Consistent marginals for the spin-½ Ising bond-alternating chain with a field along z and off-diagonal exchange

Each cell n ∈ ℤ has spins aₙ and bₙ of length ½ (ħ = 1), and

H = Σₙ [aˣₙbˣₙ + 0.75 bˣₙaˣₙ₊₁ − 0.5 (aᶻₙ + bᶻₙ) + 0.5 (aᶻₙbˣₙ + aˣₙbᶻₙ)].

Bound the ground-state energy per cell, e, by requiring a cluster's density matrix to look translation invariant.

Gaps and percentages come from the printed, rounded numbers, unless stated otherwise.

On the consecutive sites a₁, b₁, a₂, sharing each term equally among its copies gives

K = aˣ₁bˣ₁ + (3/4) bˣ₁aˣ₂ − (1/4) (aᶻ₁ + aᶻ₂) − (1/2) bᶻ₁ + (1/2) (aᶻ₁bˣ₁ + aˣ₁bᶻ₁),

whose translates add up to H. The lowest of the 8 levels of K is −0.6951. So e ≥ −0.6951 (bounds are verified and rounded outwards). Averaged over translations, the true state has the same reduced density matrix (marginal) on a₁ and a₂, and minimizing ⟨K⟩ under that condition raises the bound to −0.6672. To see what matters, each row below requires one more operator to have the same mean on all its copies in the cluster. Each was picked for its gain and simplicity, from up to 13 tried at that step.

operator | copies' means in the previous optimal density matrix | e ≥ | part of the full gain so far
aˣₙ | −0.18, 0.03 | −0.6768 | 66%
aᶻₙ | 0.32, 0.41 | −0.6672 | 100%

The multipliers of these conditions add terms that cancel between translates. Rounded, they give the certificate

K′ = aˣ₁bˣ₁ + 0.75 bˣ₁aˣ₂ − 0.45 aᶻ₁ − 0.05 aᶻ₂ − 0.5 bᶻ₁ + 0.5 (aᶻ₁bˣ₁ + aˣ₁bᶻ₁) − 0.15 aˣ₁ + 0.15 aˣ₂.

The lowest of the 8 levels of K′ is −0.6673004. So e ≥ −0.66731. The last row's −0.6672 uses the multipliers before rounding, in a separate certificate.

On a₁…b₂, equal shares give −0.6733, and equal marginals on a₁b₁ and a₂b₂ give −0.6528.

operator | copies' means in the previous optimal density matrix | e ≥ | part of the full gain so far | lost if only this row is dropped (from unrounded values)
aˣₙ | −0.16, −0.03 | −0.6677 | 27% | 73%
aᶻₙ | 0.383, 0.312 | −0.6647 | 42% | 14%
aˣₙbˣₙ | −0.159, −0.107 | −0.6557 | 86% | 2%
bᶻₙ | 0.332, 0.376 | −0.6538 | 95% | 14%
aˣₙbᶻₙ | −0.065, −0.082 | −0.6529 | 99.5% | 5%

Rounded, the multipliers of these conditions give

K″ = 0.34 aˣ₁bˣ₁ + 0.66 aˣ₂bˣ₂ + 0.75 bˣ₁aˣ₂ − 0.08 aᶻ₁ − 0.42 aᶻ₂ − 0.4 bᶻ₁ − 0.1 bᶻ₂ + 0.25 (aᶻ₁bˣ₁ + aˣ₁bᶻ₁) + 0.25 (aᶻ₂bˣ₂ + aˣ₂bᶻ₂) − 0.22 aˣ₁ + 0.22 aˣ₂ + 0.16 aˣ₁bᶻ₁ − 0.16 aˣ₂bᶻ₂.

The lowest of the 16 levels of K″ is −0.65293. So e ≥ −0.6530. The last row's −0.6529 uses the multipliers before rounding, and the full −0.6528 uses all the conditions, in separate certificates.

Matrix-product states of bond dimension χ give e ≤ −0.6388 (χ = 2) and −0.6392 (χ = 4 to 32). The best product state found has −0.6061, so the correlation energy is about 0.0331. The table's three lower bounds impose no condition, equal means for the terms of H, and equal marginals. The gap from the third to −0.6392 is given relative to the correlation energy.

best cluster tried of each length | states | no condition | terms of H | marginals | gap | time
a₁b₁a₂ | 8 | −0.6951 | −0.689 | −0.6672 | 85% | 0.02 s
a₁…b₂ | 16 | −0.6733 | −0.671 | −0.6528 | 41% | 0.03 s
a₁…a₃ | 32 | −0.675 | −0.663 | −0.6459 | 20% | 0.03 s
a₁…b₃ | 64 | −0.660 | −0.657 | −0.6441 | 15% | 0.08 s
a₁…a₄ | 128 | −0.666 | −0.654 | −0.6420 | 8.5% | 0.5 s
a₁…b₄ | 256 | −0.654 | −0.651 | −0.6414 | 6.6% | 6 s

Hence −0.6414 ≤ e ≤ −0.6392. The lower bound comes from the marginals on a₁…b₄, by a separate certificate that is not printed. On a₁…b₄, operators outside H close 81% of the gap left at −0.651.

uncertified mean | optimum on 3 spins | on 8 | trial state
aˣₙbˣₙ | −0.137 | −0.134 | −0.129
bˣₙaˣₙ₊₁ | −0.137 | −0.098 | −0.089
aᶻₙ | 0.380 | 0.359 | 0.368
bᶻₙ | 0.335 | 0.359 | 0.368
aᶻₙbˣₙ + aˣₙbᶻₙ | −0.138 | −0.149 | −0.150
aˣₙ | −0.074 | −0.081 | −0.083

The optimum has entropy under 0.01 bits on a₁b₁a₂ but 0.51 on a₁, a drop that no translation-invariant state can have. On a₁…b₄ the drop is 0.52 bits.

With coefficient g on O = aᶻₙbˣₙ + aˣₙbᶻₙ, equal marginals within a₁…a₄ and freshly optimized trial states with χ ≤ 16 give:

g | e ≥ | e ≤ | product state | gap | ⟨O⟩ at the optimum | in the trial state
0.25 | −0.6147 | −0.6116 | −0.5870 | 13% | −0.071 | −0.072
0.5 | −0.6420 | −0.6392 | −0.6061 | 8.5% | −0.148 | −0.150
0.75 | −0.6890 | −0.6870 | −0.6357 | 3.9% | −0.228 | −0.232
1 | −0.7557 | −0.7545 | −0.6732 | 1.5% | −0.303 | −0.306
1.5 | −0.93332 | −0.93309 | −0.76434 | 0.14% | −0.396 | −0.397